A local average in the Ising antiferromagnet in a field on a two-dimensional net with coordination 3 and 4

The infinite net has sites A, B, C and D in each cell (x,y). The bonds are A–B, A–D, A–D(1,0), A–D(0,−1), B–C, B–C(1,0), C–D and their translates, where a bare letter means cell 0. Each site has a spin + or −, and δᵢⱼ is 1 for equal spins and 0 otherwise, while uᵢ is 1 for + and 0 for −. The Boltzmann weight has a factor (2/3)^δᵢⱼ for each bond and 5^uᵢ for each site. Up to a shift of the energy's zero, that is H = −ΣJσᵢσⱼ − hΣσᵢ with βJ = −0.203 and βh = 0.805. Bound ⟨uᵢ⟩ on site A, averaged over the lattice's symmetries, in any periodic Gibbs state.

Bounds are rounded outwards (lower ones down, upper ones up), and the gaps between them come from the printed numbers.

Averaging over lattice symmetries keeps a state Gibbs. In a Gibbs state any finite set of free sites has Boltzmann probabilities given its boundary (the Dobrushin–Lanford–Ruelle equations), but the boundary's distribution is unknown. So any quantity's average lies between its least and greatest conditional mean, and terms that average to zero by symmetry may be added to it first. The tables give these conditional means, with one boundary state for each distinct row of means, and in each ⟨X⟩ is the wanted average.

Let site 0 = A be free, with the boundary 1 = B, 2 = D, 3 = D(1,0), 4 = D(0,−1). Take X = u₀ and Y = (u₂ + u₃ + u₄)/3. By symmetry ⟨X⟩ = ⟨Y⟩.
boundary | odds +:− | X | Y | X − (5/17)(X − Y) | X − (3/10)(X − Y)
++++ | 80:81 | 80/161 | 1 | 1765/2737 | 0.648
+++− | 20:9 | 20/29 | 2/3 | 0.683 | 0.683
++−− | 5:1 | 5/6 | 1/3 | 0.686 | 0.683
+−−− | 45:4 | 45/49 | 0 | 0.648 | 0.643
−+++ | 20:9 | 20/29 | 1 | 0.781 | 0.783
−++− | 5:1 | 5/6 | 2/3 | 0.784 | 47/60
−+−− | 45:4 | 45/49 | 1/3 | 0.746 | 0.743
−−−− | 405:16 | 405/421 | 0 | 0.679 | 0.673
X − (5/17)(X − Y) is least at ++++, so ⟨X⟩ ≥ 1765/2737. X − (3/10)(X − Y) is greatest at −++−, so ⟨X⟩ ≤ 47/60.

Let sites 0 = A and 1 = B be free, with the boundary 2 = D, 3 = D(1,0), 4 = D(0,−1), 5 = C, 6 = C(1,0). Take X = u₀, Y = (u₂ + u₃ + u₄)/3, V = u₁ and W = (u₅ + u₆)/2. By symmetry ⟨X⟩ = ⟨Y⟩ and ⟨V⟩ = ⟨W⟩.
boundary | odds ++:+−:−+:−− | X | Y | V | W | X − (13/48)(X − Y) + (1/31)(V − W) | X − (20/57)(X − Y) + (1/52)(V − W)
+++++ | 800:540:810:243 | 0.560 | 1 | 0.673 | 1 | 0.669 | 0.708
++++− | 400:120:405:54 | 520/979 | 1 | 805/979 | 1/2 | 0.6685 | 0.702
+++−− | 1200:160:1215:72 | 0.514 | 1 | 0.912 | 0 | 0.675 | 0.702
++−++ | 200:135:90:27 | 335/452 | 2/3 | 145/226 | 1 | 0.709 | 0.708
++−+− | 100:30:45:6 | 130/181 | 2/3 | 145/181 | 1/2 | 0.714 | 0.706
++−−− | 300:40:135:8 | 340/483 | 2/3 | 145/161 | 0 | 0.723 | 0.7082
+−−++ | 200:135:40:12 | 335/387 | 1/3 | 80/129 | 1 | 0.709 | 0.672
+−−+− | 150:45:30:4 | 195/229 | 1/3 | 180/229 | 1/2 | 0.720 | 0.675
+−−−− | 675:90:135:8 | 765/908 | 1/3 | 405/454 | 0 | 0.733 | 0.681
−−−++ | 1800:1215:160:48 | 0.9355 | 0 | 0.6081 | 1 | 0.669 | 0.600
−−−+− | 1350:405:120:16 | 0.928 | 0 | 0.777 | 1/2 | 0.686 | 0.608
−−−−− | 6075:810:540:32 | 0.923 | 0 | 0.887 | 0 | 0.702 | 0.616
X − (13/48)(X − Y) + (1/31)(V − W) is least at ++++−, so ⟨X⟩ ≥ 0.6685. X − (20/57)(X − Y) + (1/52)(V − W) is greatest at ++−−−, so ⟨X⟩ ≤ 0.7082.

Using every such identity gives a linear program for the boundary states' probabilities. Each row below adds one set of free sites, which replaces any that it contains. Gaps are relative to |⟨uᵢ⟩ − 1/2|, the distance from random states, which is 0.196 at the last row's midpoint.
region added | unknowns | ⟨uᵢ⟩ ≥ | ⟨uᵢ⟩ ≤ | gap | time
each single site | 18 | 0.665 | 0.711 | 23% | 0.01 s
B, C | 22 | 0.670 | 0.708 | 19% | <0.01 s
A, B | 30 | 0.675 | 0.708 | 17% | <0.01 s
D(0,−1), A | 54 | 0.684 | 0.703 | 9.7% | 0.02 s
A, B, C | 56 | 0.685 | 0.702 | 8.7% | 0.01 s
B, B(1,0), C(1,0) | 76 | 0.685 | 0.702 | 8.7% | 0.03 s
A, B, C, C(1,0) | 44 | 0.685 | 0.702 | 8.7% | 0.02 s
B(−1,0), A, B, C, D | 88 | 0.6927 | 0.7000 | 3.7% | 0.04 s
B(−1,0), A, B, C, D, C(1,0) | 60 | 0.6927 | 0.7000 | 3.7% | 0.03 s
A, B, C, A(1,0), B(1,0), C(1,0), D(1,0) | 152 | 0.6946 | 0.6980 | 1.7% | 0.2 s

In row 10, the range is [0.5811, 0.8326] from one region and its own symmetries alone, [0.6931, 0.6989] with identities between single sites and [0.6945, 0.6980] with those between pairs. The largest shifts, in total variation, that each neighbour alone can cause in a site's distribution sum to as much as 4×900/4669 ≈ 0.771, so Dobrushin's criterion proves the Gibbs state unique. With the weight (2/3)^(δᵢⱼ) changed to w^(δᵢⱼ), row 10 gives [0.5361, 0.5893] at w = 1/3, [0.6188, 0.6377] at w = 1/2, [0.7523, 0.7528] at w = 4/5 and [0.7839, 0.7841] at w = 7/8.